Building a superpotential for an attractive power law in two dimensions, one function at a time

In the continuum in two dimensions, H = −∇² + V(r) (ħ = 1, mass ½), with V(r) = −1/r^(3/4). Bound the lowest level E with m = 0 and with |m| = 1 by factorizing H. Errors are relative to the binding energy.

Bounds are rounded outwards (lower ones down, upper ones up). Errors come from the printed numbers, unless stated otherwise.

For m = 0 and any φ(r), let A = d/dr − 1/(2r) + φ. On reduced radial functions H = A†A + L, where L = V + φ′ + φ/r − φ², so E ≥ inf L (Barta), as A†A ≥ 0. If the solution of Au = 0 has a finite norm and energy, it gives the upper bound ⟨L⟩. Maximizing inf L is a convex problem. Of 28 candidate terms, each step adds the one that does best and can be rounded and proved in interval arithmetic, with near ties going to the shorter formula. A few of the others, picked by rank, are compared with it, using unrounded and uncertified optima. The tables give each step's bounds, L at a few radii, and the time to round and prove the lower bound. Errors are measured from the middle of the node count's interval.

1. Alone, a constant leaves an error of 16%. Using 1/(5 + r) instead would make it 2.1 times as large, and using e^(−0.2r) instead would make it 2.2 times as large. With φ = 0.7, L = 0.7/r − 1/r^(3/4) − 0.49 ≥ −0.798, tightest at r ≈ 0.76. Here u = √r exp(−0.7r).
2. Adding 1/(0.5 + r) removes 88% of the error. That gain would be 85% as large with e^(−2r), 56% with r e^(−0.25r²) and 1.3% with 1/√r. With φ = 0.75 − 0.164/(0.5 + r), L = 0.75/r − 1/r^(3/4) − 0.5625 − 0.164/(r(0.5 + r)) + 0.246/(0.5 + r) + 0.137104/(0.5 + r)² ≥ −0.699, tightest at r ≈ 1.3. Here u = √r (0.5 + r)^(0.164) exp(−0.75r).
3. Adding e^(−2r) removes 44% of the error. That gain would be 72% as large with r e^(−r), 36% with 1/(5 + r) and 4.6% with 1/√r. With φ = 0.777 − 0.222/(0.5 + r) + 0.081e^(−2r), L = 0.777/r − 1/r^(3/4) − 0.603729 − 0.222/(r(0.5 + r)) + 0.344988/(0.5 + r) + 0.172716/(0.5 + r)² + 0.081e^(−2r)/r − 0.287874e^(−2r) + 0.035964e^(−2r)/(0.5 + r) − 0.006561e^(−4r) ≥ −0.693, tightest at r ≈ 0.21 and 2.3.

A validated node count gives −0.685318 < E < −0.685317.
step | lower | error | upper | error | L(0.09) | L(0.54) | L(1.3) | L(2.5) | L(5) | time
1 | −0.798 | 16% | −0.6765 | 1.3% | 1.202 | −0.781 | −0.773 | −0.713 | −0.649 | 10 ms
2 | −0.699 | 2.0% | −0.68513 | 0.027% | −0.593 | −0.690 | −0.698 | −0.690 | −0.668 | 30 ms
3 | −0.693 | 1.1% | −0.68514 | 0.026% | −0.5985 | −0.6920 | −0.6926 | −0.6930 | −0.6870 | 70 ms

Refitting without one term multiplies the final unrounded error by 20 (a constant), 3.6 (1/(0.5 + r)) and 1.6 (e^(−2r)). At step 3 the dual optimum (uncertified), the lowest-energy distribution that these terms can't rule out, puts probabilities 0.143, 0.346 and 0.511 at r ≈ 0.216, 0.821 and 2.41. Its ⟨r⟩ ≈ 1.55 and ⟨V⟩ ≈ −1.12 compare with the true 1.48 and −1.10.

For |m| = 1, L = V + φ′ + 3φ/r − φ².

1. Alone, a constant leaves an error of 5.3%. Using 1/(20 + r) instead would make it 2.5 times as large, and using e^(−0.05r) instead would make it 2.8 times as large. With φ = 0.36, L = 1.08/r − 1/r^(3/4) − 0.1296 ≥ −0.214, tightest at r ≈ 4.3. Here u = r^(3/2) exp(−0.36r).
2. Adding r/√(25 + r²) removes 89% of the error. That gain would be 99% as large with 1/(5 + r). With φ = 0.274 + 0.1093r/√(25 + r²), L = 0.822/r − 1/r^(3/4) − 0.075076 + 0.4372/√(25 + r²) − 0.0598964r/√(25 + r²) − 0.01194649r²/(25 + r²) − 0.1093r²/(25 + r²)^(3/2) ≥ −0.2044, tightest at r ≈ 2.2 and 6.5. Here u = r^(3/2) exp(−0.274r − 0.1093√(25 + r²)).
3. Adding r/√(1 + r²) removes 41% of the error. That gain would be 86% as large with 1/(1 + r). With φ = 0.195 + 0.1r/√(25 + r²) + 0.085r/√(1 + r²), L = 0.585/r − 1/r^(3/4) − 0.038025 + 0.34/√(1 + r²) − 0.03315r/√(1 + r²) + 0.4/√(25 + r²) − 0.039r/√(25 + r²) − 0.007225r²/(1 + r²) − 0.017r²/√(25 + 26r² + r⁴) − 0.01r²/(25 + r²) − 0.085r²/(1 + r²)^(3/2) − 0.1r²/(25 + r²)^(3/2) ≥ −0.2039, tightest at r ≈ 5.9.

A validated node count gives −0.2031672 < E < −0.2031671.
step | lower | error | upper | error | L(1) | L(3) | L(5.2) | L(8.3) | L(10) | time
1 | −0.214 | 5.3% | −0.20249 | 0.33% | −0.050 | −0.208 | −0.212 | −0.204 | −0.199 | 9 ms
2 | −0.2044 | 0.61% | −0.203147 | 0.0099% | −0.1804 | −0.2037 | −0.2040 | −0.2038 | −0.2026 | 40 ms
3 | −0.2039 | 0.36% | −0.203153 | 0.0070% | −0.20241 | −0.20329 | −0.20381 | −0.20292 | −0.20143 | 90 ms

At step 3 the dual optimum (uncertified), the lowest-energy distribution that these terms can't rule out, puts probabilities 0.002, 0.146 and 0.852 at r ≈ 0.577, 1.80 and 5.83. Its ⟨r⟩ ≈ 5.23 and ⟨V⟩ ≈ −0.324 compare with the true 5.59 and −0.325.

These factorizations alone put the excitation energy between 0.4812 and 0.4899.